Handy–Bessis bounds for a superconducting island with Josephson energy −8 cos φ − 0.2 cos 2φ + 5 sin 2φ − 2 sin 3φ

A superconducting island has H = 4n² + V in units of its charging energy e²/2C, with V = −8 cos φ − 0.2 cos 2φ + 5 sin 2φ − 2 sin 3φ. The phase φ has period 2π, and n = −i d/dφ counts Cooper pairs, with no cut-off. V has a local minimum of −9.39 at φ ≈ −0.612; a local minimum of −0.777 at φ ≈ 2.32; a local maximum of 2.30 at φ ≈ 1.47; a local maximum of 13.2 at φ ≈ −2.59. Bound the lowest level, E₀.

Bounds, including derived ones, are rounded outwards (lower ones down, upper ones up). Widths come from the printed numbers.

The lowest state has no node, so cₜ = ∫ψ cos tφ dφ and sₜ = ∫ψ sin tφ dφ are the moments of a positive measure. For a test function h, (H − E)h = R with
  R = −4h″ + (−8 cos φ − 0.2 cos 2φ + 5 sin 2φ − 2 sin 3φ − E)h.
At E = E₀, ∫Rψ dφ = 0. Taking h = cos tφ and sin tφ gives
  −0.1cₜ₊₂ − 4cₜ₊₁ + [4t² − E]cₜ − 4cₜ₋₁ − 0.1cₜ₋₂ − sₜ₊₃ + 2.5sₜ₊₂ − 2.5sₜ₋₂ + sₜ₋₃ = 0
  cₜ₊₃ − 2.5cₜ₊₂ + 2.5cₜ₋₂ − cₜ₋₃ − 0.1sₜ₊₂ − 4sₜ₊₁ + [4t² − E]sₜ − 4sₜ₋₁ − 0.1sₜ₋₂ = 0
With c₀ = 1, in terms of E, c₁, s₁, c₂, s₂ and c₃,
  s₃ = −0.5E − 4c₁ − 0.1c₂ + 2.5s₂
  c₄ = −0.05E − 2.9c₁ − 4.1s₁ + Es₁ + 0.99c₂ + 4.25s₂ + 2.5c₃
  s₄ = −4 − 1.25E − 6.1c₁ − Ec₁ + 2.5s₁ − 4.25c₂ + 5.25s₂ − 0.1c₃
  c₅ = −2.9 − 2.25E − 22.86c₁ − 0.1Ec₁ − 6s₁ + 2.5Es₁ + 1.65c₂ + 5.15s₂ + Es₂ + 6.24c₃
  s₅ = −10.1 − 3.12E − 18.96c₁ − 2.5Ec₁ + 5.66s₁ − 0.1Es₁ + 5.276c₂ − Ec₂ + 12.7s₂ − 4.5c₃

Their Toeplitz matrix must be positive. Where that fails, some h has R > 0, which the integral above forbids at E₀. At E = −5.4,
  h = 3040 + 3000 cos φ − 1160 sin φ + 500 cos 2φ − 800 sin 2φ − cos 3φ − 100 sin 3φ
  h″ = −3000 cos φ + 1160 sin φ − 2000 cos 2φ + 3200 sin 2φ + 9 cos 3φ + 900 sin 3φ
  R = 2466 − 769.9 cos φ − 807.5 sin φ − 744 cos 2φ + 120 sin 2φ + 558.6 cos 3φ + 596 sin 3φ + 794 cos 4φ − 1270 sin 4φ − 549.9 cos 5φ − 492.5 sin 5φ − 100 cos 6φ + sin 6φ
R is positive, with minimum 77 at φ ≈ −0.978. As h > 0 too, the local energy E + R/h exceeds E, and E₀ > −5.4 (Barta).
At E = −4.5,
  h = −4400 − 5200 cos φ + 1800 sin φ − 1000 cos 2φ + 1200 sin 2φ + cos 3φ + 200 sin 3φ
  h″ = 5200 cos φ − 1800 sin φ + 4000 cos 2φ − 4800 sin 2φ − 9 cos 3φ − 1800 sin 3φ
  R = 3900 − 680.1 cos φ − 1342.5 sin φ − 624 cos 2φ − 200 sin 2φ + 60.5 cos 3φ − 1080 sin 3φ − 1104 cos 4φ + 1780 sin 4φ + 699.9 cos 5φ + 982.5 sin 5φ + 200 cos 6φ − sin 6φ
R is positive, with minimum 1100 at φ ≈ 0.945. Here h < 0, so the local energy E + R/h is below E, and E₀ < −4.5.
The table has the best bounds found as more moments are used, each with an exactly checked h. Diagonalization guides the search for E. The interval's width is relative to the first excitation energy, E₁ − E₀ ≈ 7.77.

moments up to | matrix size | E₀ | width | seconds
harmonic 4 | 5 | [−7.9, 2.8] | 1.4 | 0.04
harmonic 6 | 7 | [−5.28, −4.67] | 0.079 | 0.04
harmonic 8 | 9 | [−5.009, −4.960] | 0.0063 | 0.07
harmonic 10 | 11 | [−4.9853, −4.9835] | 2.3×10⁻⁴ | 0.1
harmonic 12 | 13 | [−4.984460, −4.984428] | 4.1×10⁻⁶ | 0.1
harmonic 14 | 15 | [−4.9844446, −4.9844434] | 1.5×10⁻⁷ | 0.2

E₀ is concave in the coefficient of cos φ in V, with slope ⟨cos φ⟩. The same method gives E₀ ≥ −5.3489584 at −8.5 and E₀ ≥ −4.6241881 at −7.5. The chords to E₀ ≤ −4.9844434 at −8 put ⟨cos φ⟩ in [0.7205, 0.7291], and diagonalization gives 0.7249.

Perturbation theory about the free island multiplies its lowest state by 1 + h₁ + h₂ + …, with
  h₁ = (1440 cos φ + 9 cos 2φ − 225 sin 2φ + 40 sin 3φ)/720
Its partial sums, of the terms as rounded, compare with the best bounds on E₀ as follows.

order | energy term | sum | (sum − nearer bound)/(E₁ − E₀)
0 and 1 | 0 | 0 | 0.64
2 | −31817/3600 ≈ −8.84 | −8.84 | −0.50
3 | 121/180 ≈ 0.67 | −8.17 | −0.41
4 | ≈ 10.52 | 2.35 | 0.94
5 | ≈ −0.41 | 1.94 | 0.89
6 | ≈ −26.06 | −24.12 | −2.5

Let E* be the lowest level for V = −8 cos φ − 0.2 cos 2φ + 2.5 sin 2φ − 2 sin 3φ. With test functions h,
  R = −4h″ + (−8 cos φ − 0.2 cos 2φ + 2.5 sin 2φ − 2 sin 3φ − E)h
  −0.1cₜ₊₂ − 4cₜ₊₁ + [4t² − E]cₜ − 4cₜ₋₁ − 0.1cₜ₋₂ − sₜ₊₃ + 1.25sₜ₊₂ − 1.25sₜ₋₂ + sₜ₋₃ = 0
  cₜ₊₃ − 1.25cₜ₊₂ + 1.25cₜ₋₂ − cₜ₋₃ − 0.1sₜ₊₂ − 4sₜ₊₁ + [4t² − E]sₜ − 4sₜ₋₁ − 0.1sₜ₋₂ = 0
  s₃ = −0.5E − 4c₁ − 0.1c₂ + 1.25s₂
  c₄ = −0.05E − 1.65c₁ − 4.1s₁ + Es₁ + 0.99c₂ + 4.125s₂ + 1.25c₃
  s₄ = (−320 − 50E − 88c₁ − 80Ec₁ + 100s₁ − 330c₂ + 45s₂ − 8c₃)/80
At E = −5,
  h = 484 + 360 cos φ − 20 sin φ + 100 cos 2φ − 60 sin 2φ + cos 3φ + 20 sin 3φ
  h″ = −360 cos φ + 20 sin φ − 400 cos 2φ + 240 sin 2φ − 9 cos 3φ − 180 sin 3φ
  R = 875 − 1008.1 cos φ + 404.75 sin φ + 579.2 cos 2φ − 410 sin 2φ − 370 cos 3φ + 544 sin 3φ + 41 cos 4φ − 309 sin 4φ − 85.1 cos 5φ − 100.75 sin 5φ + 20 cos 6φ − sin 6φ
R is positive, with minimum 14 at φ ≈ 0.133. Also h > 0, so E* > −5.
At E = −3.7,
  h = −420 − 500 cos φ + 120 sin φ − 100 cos 2φ + 50 sin 2φ − cos 3φ
  h″ = 500 cos φ − 120 sin φ + 400 cos 2φ − 200 sin 2φ + 9 cos 3φ
  R = 518.5 + 60.1 cos φ + 212.25 sin φ − 2 cos 2φ − 45 sin 2φ + 260.3 cos 3φ + 3 sin 3φ + 71.5 cos 4φ + 370 sin 4φ + 50.1 cos 5φ + 98.75 sin 5φ + sin 6φ
R is positive, with minimum 17 at φ ≈ 1.04. Here h < 0, so the local energy E + R/h is below E, and E* < −3.7.
Moments up to harmonic 14 put E* in [−4.45625261, −4.45625190], and E* − E₀ in [0.52819079, 0.52819270].